Lowest energy at 3/2 flux quanta per cell in an oblique lattice with plane group p2

A spinless charge in the infinite plane has H = (−i∇ − A)² + V, with

V = 0.1 C₁ + 0.05 C₂
C₁ = cos x
C₂ = cos(x − y)

The coordinates are the phases bᵢ·r of the cell's reciprocal basis, so ∇² = ∂x² + 0.5∂x∂y + 1.5∂y², with energies in units of ħ²b₁²/2m. Reciprocal vectors G = (h, j) have integer entries, and |G|² = h² + 0.5hj + 1.5j². Lengths are in units of 1/b₁. The field B = curl A is uniform, and B times the cell's area is 2π × 3/2. Bound the bottom E₀ of the spectrum.

Bounds are rounded outwards (lower ones down, upper ones up) unless marked ≈, and the factors exp(−X/2) and √(1 − exp(−X)) below are rounded up. Percentages come from the printed numbers.

The cell's area is 4π²/√1.4375, so B ≈ 0.28623011, and without V the Landau levels are (2n + 1)B. Term by term, V ≥ v = −(0.1×1 + 0.05×1) = −0.15. Hence E₀ ≥ B + v ≥ 0.1362. By the diamagnetic inequality, E₀ is also at least its value with no field, which plane waves put above −0.0057. To mix the two, let K = (−i∇ − A)² ≥ B and write H = 0.9K + (0.1K + V). The bracket is at least the bottom of −0.1∇² + V, which plane waves put above −0.0446. So E₀ ≥ 0.9B − 0.0446 ≥ 0.2130, better than either.

Let P project on the lowest Landau level. It turns a wave exp(iG·r) into exp(−X/2) times a unitary, with X = |G|²/2B. These are the waves of V and V²:

wave | G² | sum of coefficients' sizes ≤ | X | exp(−X/2) ≤
C₁ | 1 | 1 | 1.747 | 0.418
C₂ | 2 | 1 | 3.49 | 0.175
C₃ = cos y | 1.5 | 1 | 2.62 | 0.270
C₄ = cos 2x | 4 | 1 | 6.99 | 0.031
C₅ = cos(2x − y) | 4.5 | 1 | 7.86 | 0.020
C₆ = cos(2x − 2y) | 8 | 1 | 14.0 | 0.001

So ‖PVP‖ ≤ 0.1×0.418 + 0.05×0.175 = 0.05055. Each wave leaks out of the level with amplitude √(1 − exp(−X)), so the squared coupling to higher levels is at most (0.1×0.909 + 0.05×0.985)² ≤ 0.01965. It's also at most ‖PV²P‖, and
V² = 0.00625 + 0.005 C₃ + 0.005 C₄ + 0.005 C₅ + 0.00125 C₆
makes that at most 0.00625 + 0.005×0.27 + 0.005×0.031 + 0.005×0.02 + 0.00125×0.001 ≤ 0.00786. The two blocks of H are at least B − 0.05055 ≥ 0.23568 and 3B + v ≥ 0.70869. The 2×2 matrix with that diagonal and squared coupling 0.00786 gives E₀ ≥ 0.2196, the best so far. From above, the level's Gaussian state damps each wave by exp(−X). Centred at (1, 0)π, where C₁ ≈ −1.00 and C₂ ≈ −1.00, it gives E₀ ≤ 0.2673.

The unitaries for (1, 0) and (0, 1) commute up to exp(±2πi × 2/3), so they reduce to 3×3 clock and shift matrices, times phases exp(iθ₁) and exp(iθ₂). Now let P keep N levels. At each θ, Ritz's method gives an upper bound. Any E < (2N + 1)B + v is a lower one if no eigenvalue falls below it on subtracting [PV²P − (PVP)²]/[(2N + 1)B + v − E] (Schur). The best state's energy is stationary in θ, so a grid of half-spacing δ misses it by at most ½Σ|V(G)|(|h| + |j|)²δ² ≈ 0.150δ², an allowance that the lower bounds include.

N | (2N + 1)B + v | E₀ ≥ | E₀ ≤ | width/(B − E₀) | allowance for θ | time
1 | 0.71 | 0.2342 | 0.2439 | 21% | 5.6×10⁻⁵ | 0.2 s
2 | 1.28 | 0.2393 | 0.2438 | 9.9% | 5.6×10⁻⁵ | 0.2 s
4 | 2.43 | 0.24058 | 0.24126 | 1.5% | 6.3×10⁻⁶ | 0.5 s
8 | 4.72 | 0.240693 | 0.240711 | 0.040% | 6.3×10⁻⁶ | 0.7 s
20 | 11.59 | 0.2406945 | 0.2407009 | 0.014% | 6.3×10⁻⁶ | 2.2 s

So 0.2406945 ≤ E₀ ≤ 0.2407009, and the lattice lowers the energy by between 0.0455292 and 0.0455357. The lowest level's upper bound alone finds 93% of the proved 0.0455292. At other fields:

flux quanta | B | E₀ | B − E₀
0 | 0 | [−0.0057, −0.0056] | [0.0056, 0.0057]
1 | 0.19082 | [0.1562, 0.1564] | [0.0344, 0.0347]
3/2 | 0.28623011 | [0.2406945, 0.2407009] | [0.0455292, 0.0455357]
4 | 0.76328 | [0.6855, 0.6856] | [0.0776, 0.0778]